Ground-state phase diagram of the hard-core lattice gas on the square bilayer

The infinite square bilayer consists of the integer points (x, y, z) with z = 0 or 1, with metric R² = x² + y² + z². Each site has an occupation n = 0 or 1, and H = Σ V nᵢnⱼ − Σ μ nᵢ, counting each pair once, with couplings labelled by symmetry class. No two particles may form a pair of class 1 or 1′.

class | R² | example | pairs per site
1 | 1 | (0,0,0) to (1,0,0), Δz = 0 | 2
1′ | 1 | (0,0,0) to (0,0,1), Δz = ±1 | 1/2
2 | 2 | (0,0,0) to (1,0,1), Δz = ±1 | 2
2′ | 2 | (0,0,0) to (1,1,0), Δz = 0 | 2
3 | 3 | (0,0,0) to (1,1,1) | 2

Bound the ground-state energy per site, E₀, for all real V₂, V₂′, V₃ and μ.

With spatial averages θ = ⟨n⟩ and P = ⟨nᵢnⱼ⟩, the energy per site is E = −μθ + 2V₂P₂ + 2V₂′P₂′ + 2V₃P₃. An inequality that holds in every state of a small cluster can be averaged over all the cluster's symmetry images. That makes it a linear constraint on these moments in any configuration, periodic or not. Below, a, b, c, … are the values on a cluster's sites, in order, and brackets give the classes of their pairs.

On the right triangle a (0,0,0), b (1,1,0), c (0,0,1) [ac excluded; ab in class 2′; bc in 3], the integer N = a−b+c has ⟨N⟩ = θ and ⟨N²⟩ = 3θ − 2P₂′ − 2P₃, so N(N−1) ≥ 0 gives L₁ = θ − P₂′ − P₃ ≥ 0.
On the tetrahedron a (0,0,0), b (1,0,0), c (0,1,0), d (1,1,1) [ab, ac excluded; bd, cd in 2; bc in 2′; ad in 3], N = a+b+c−d has ⟨N⟩ = 2θ and ⟨N²⟩ = 4θ − 4P₂ + 2P₂′ − 2P₃, so N(N−1) ≥ 0 gives L₂ = θ − 2P₂ + P₂′ − P₃ ≥ 0.
On the square a (0,0,0), b (1,0,0), c (0,1,0), d (1,1,0) [ab, ac, bd, cd excluded; ad, bc in 2′], N = a+b+c+d has ⟨N⟩ = 4θ and ⟨N²⟩ = 4θ + 4P₂′, so (N−1)(N−2) ≥ 0 gives L₃ = 1 − 4θ + 2P₂′ ≥ 0.
On the square a (0,0,0), b (1,0,0), c (0,0,1), d (1,0,1) [ab, ac, bd, cd excluded; ad, bc in 2], N = a+b+c+d has ⟨N⟩ = 4θ and ⟨N²⟩ = 4θ + 4P₂, so (N−1)(N−2) ≥ 0 gives L₄ = 1 − 4θ + 2P₂ ≥ 0.
On the cube a (0,0,0), b (1,0,0), c (0,1,0), d (1,1,0), e (0,0,1), f (1,0,1), g (0,1,1), k (1,1,1) [ab, ac, ae, bd, bf, cd, cg, dk, ef, eg, fk, gk excluded; af, ag, be, bk, ce, ck, df, dg in 2; ad, bc, ek, fg in 2′; ak, bg, cf, de in 3], N = a+b+c+d+e+f+g+k has ⟨N⟩ = 8θ and ⟨N²⟩ = 8θ + 16P₂ + 8P₂′ + 8P₃, so (N−1)(N−2) ≥ 0 gives L₅ = 1 − 8θ + 8P₂ + 4P₂′ + 4P₃ ≥ 0.
On the sites of L₅, N = a+b+c+d+e+f+g+k has ⟨N⟩ = 8θ and ⟨N²⟩ = 8θ + 16P₂ + 8P₂′ + 8P₃, so (N−2)(N−3) ≥ 0 gives L₆ = 3 − 16θ + 8P₂ + 4P₂′ + 4P₃ ≥ 0.

These, with the obvious P₂ ≥ 0, P₂′ ≥ 0 and P₃ ≥ 0, enclose a polytope with 7 vertices. As E is linear, its least value at a vertex bounds E₀ from below.

vertex | k with Lₖ = 0 | θ | P₂ | P₂′ | P₃ | E
I | 1, 2 | 0 | 0 | 0 | 0 | 0
II | 1, 2, 3, 4 | 1/2 | 1/2 | 1/2 | 0 | (2V₂ + 2V₂′ − μ)/2
III | 1, 4, 5, 6 | 1/4 | 0 | 1/4 | 0 | (2V₂′ − μ)/4
IV | 3, 4, 6 | 3/8 | 1/4 | 1/4 | 0 | (4V₂ + 4V₂′ − 3μ)/8
V | 2, 3, 5, 6 | 1/4 | 1/8 | 0 | 0 | (V₂ − μ)/4
VI | 1, 2, 3, 4, 5, 6 | 1/4 | 0 | 0 | 1/4 | (2V₃ − μ)/4
VII | 5 | 1/8 | 0 | 0 | 0 | −μ/8

Periodic structures realize these:
I: the empty lattice.
II: particles only where x + y + z ≡ 0 mod 2 (4-site cell).
III: particles only at (0,0,0), with periods (1,1,0), (1,−1,0) (4-site cell).
IV: particles only at (0,0,0), (1,0,1), (0,1,1), with periods (2,0,0), (0,2,0) (8-site cell).
V: particles only at (0,0,0), (0,1,1), with periods (2,0,0), (0,2,0) (8-site cell).
VI: particles only at (0,0,0), (1,1,1), with periods (2,0,0), (0,2,0) (8-site cell).
VII: particles only at (0,0,1), with periods (2,0,0), (0,2,0) (8-site cell).

As all 7 are realized, the bound is always exact. A realized vertex is a ground state wherever no adjacent vertex (in brackets) is lower, for example:
V: μ ≥ V₂ (I), 3V₂ + 4V₂′ ≥ μ (II), 2V₂′ ≥ V₂ (III), 2V₂ + 4V₂′ ≥ μ (IV), 2V₃ ≥ V₂ (VI), μ ≥ 2V₂ (VII).
VI: μ ≥ 2V₃ (I), 4V₂ + 4V₂′ ≥ 2V₃ + μ (II), V₂′ ≥ V₃ (III), 4V₂ + 4V₂′ ≥ 4V₃ + μ (IV), V₂ ≥ 2V₃ (V), μ ≥ 4V₃ (VII).
VII: μ ≥ 0 (I), 4V₂′ ≥ μ (III), 2V₂ ≥ μ (V), 4V₃ ≥ μ (VI).

The last table starts from the box in which each moment has its own range, and admits the Lₖ by cluster size. It counts the region's vertices and those that a structure realizes. The searches whose results were kept took 0.03 s, with candidate clusters and inequalities already listed.

inequalities | vertices | realized | relative volume
none | 16 | 1 | 2460
up to 3 sites | 8 | 1 | 410
up to 4 sites | 6 | 5 | 1.20
up to 8 sites | 7 | 7 | 1.00